Ground-state bootstrap of coupled anharmonic modes

On the whole of ℝ², with ħ = 1, H = 0.5p_x² + 0.25p_y² + V and
  V = x⁴ − y² + y⁴ + x²y² − 0.25xy.
Bound the ground energy E₀ on both sides.

Bounds, including derived ones, are rounded outwards (lower ones down, upper ones up). Widths, growth factors and percentages come from the printed numbers, and keep two significant digits.

The ground state is invariant under (x, y) → (−x, −y). The partial derivatives of V are
  V_x = 4x³ + 2xy² − 0.25y
  V_y = 2x²y + 4y³ − 0.25x − 2y
Stationarity, ⟨[H, O]⟩ = 0, gives
  O = xp_x: ⟨p_x²⟩ = 4⟨x⁴⟩ + 2⟨x²y²⟩ − 0.25⟨xy⟩
  O = yp_y: ⟨p_y²⟩ = 4⟨x²y²⟩ + 8⟨y⁴⟩ − 0.5⟨xy⟩ − 4⟨y²⟩
  O = 0.5xp_y − yp_x: −3⟨x³y⟩ − 0.125⟨x²⟩ − ⟨xy⟩ + 0.25⟨y²⟩ = 0
So E₀ = ⟨ε⟩, with ε = 3x⁴ + 3x²y² + 3y⁴ − 0.5xy − 2y².

Every state has ⟨O†O⟩ ≥ 0, and the ground state also has ⟨O†[H, O]⟩ ≥ 0, as O cannot lower its energy. For O = ∂_x + W, with a polynomial W, these are ⟨P⟩ ≥ 0 and ⟨N⟩ ≥ 0, where
  P = xV_x + W² − W_x, N = ½V_xx − 2WV_x + 0.5W_x² + 0.25W_y², and likewise in the other variables, with their own ⟨p²⟩ from above as the first term of P.

From below:
  O = ∂_x + 1.5x − 0.1y: P₁ = 4x⁴ + 2x²y² + 2.25x² − 0.55xy + 0.01y² − 1.5
  O = ∂_y − 0.1x + 1.1y: P₂ = 4x²y² + 8y⁴ + 0.01x² − 0.72xy − 2.79y² − 1.1
  ε − 0.5P₁ − 0.25P₂ = x⁴ + x²y² + y⁴ − 1.1275x² − 0.045xy − 1.3075y² + 1.025
This equals 0.49 + vᵀGv, where the positive pivots of G's Gaussian elimination show that it is a sum of squares:
  v = (y², xy, x², 1), G = [1, 0, 0.47, −0.65375; 0, 0.06, 0, −0.0225; 0.47, 0, 1, −0.56375; −0.65375, −0.0225, −0.56375, 0.535], pivots ≈ 1.0, 0.060, 0.78, 0.015
Hence E₀ ≥ 0.49.

From above:
  O = ∂_x + 2.5x: N₃ = −20x⁴ − 10x²y² + 6x² + 1.25xy + y² + 3.125
  O = ∂_y + 3.6y: N₄ = −14.4x²y² − 28.8y⁴ + x² + 1.8xy + 20.4y² + 2.24
  −ε − 0.21N₃ − 0.11N₄ = 1.2x⁴ + 0.684x²y² + 0.168y⁴ − 1.37x² + 0.0395xy − 0.454y² − 0.90265
This equals −1.34 + vᵀGv:
  v = (y², xy, x², 1), G = [0.168, 0, 0.3, −0.227; 0, 0.084, 0, 0.01975; 0.3, 0, 1.2, −0.685; −0.227, 0.01975, −0.685, 0.43735], pivots ≈ 0.17, 0.084, 0.66, 0.0083
Hence E₀ ≤ 1.34.

Give weight 1 to x and y and weight 2 to each momentum. Both conditions, for all O up to a total weight, and stationarity, for products of two such O, form a semidefinite program in the moments. Its least and greatest ⟨H⟩ bound E₀, and its duals are checked exactly. The width between the bounds is relative to the zero-point energy, E₀ − min V ≈ 1.16.

constraints | free moments | lower | upper | width | seconds
⟨V⟩ with position moments only | 8 | −0.2649 | none | — | 0.02
weight 2, without ⟨O†[H, O]⟩ ≥ 0 | 7 | 0.521 | none | — | 0.02
weight 2 (8 operators) | 7 | 0.521 | 1.302 | 0.67 | 0.04
weight 3 (16 operators) | 15 | 0.8920 | 0.970 | 0.067 | 0.07
weight 4 (30 operators) | 24 | 0.898111 | 0.9003 | 0.0019 | 0.2
weight 5 (50 operators) | 39 | 0.89815812 | 0.8981651 | 6.0×10⁻⁶ | 0.6
weight 6 (80 operators) | 55 | 0.89815829 | 0.89815837 | 6.9×10⁻⁸ | 2

Trial states give E₀ ≤ 0.9023 (Hartree product) and E₀ ≤ 0.89815831 (44 oscillator states a variable). The bootstrap's upper bound passes the first at weight 4.

With constraints left out at weight 4, each bound's distance from the opposite end of the best interval, [0.89815829, 0.89815831], grows by the factor in brackets:

restriction | lower | upper
momenta appear in no product | 0.886 (×260) | 1.300 (×190)
⟨O†[H, O]⟩ ≥ 0 only to weight 3, stationarity kept | 0.8920 (×130) | 0.970 (×34)
⟨O†O⟩ only to weight 3 | 0.8923 (×120) | 0.931 (×15)
no O of weight 4 acts on x | 0.8960 (×46) | 0.934 (×17)
no O of weight 4 acts on y | 0.8935 (×98) | 0.955 (×27)

The same constraints bound other means. The further columns are uncertified.

mean of | certified at weight 4 | a loose optimum at weight 2, without ⟨O†[H, O]⟩ ≥ 0 | Hartree product state
x² | [0.26948, 0.27032] | 0.3341 | 0.27
y² | [0.2948, 0.2989] | 0.48 | 0.30
xy | [0.01295, 0.01357] | 0.039 | 0 within 10⁻⁴
x⁴ | [0.19935, 0.19996] | 0.1116 | 0.20
p_x² | [0.9459, 0.9472] | 0.76 | 0.95

The loose optimum has ⟨x⁴⟩/⟨x²⟩² = 1.00, as if |x| took a single value, while the true ratio is in [2.728, 2.754]. A Gaussian with variances 0.26 and 0.27 gives E₀ ≤ 0.9340, above the best upper bound by 3.1% of the zero-point energy. The harmonic approximation min V + ½Σω, with min V ≈ −0.265 and ω ≈ 1.13, 1.44, gives 1.02, which is provably too high.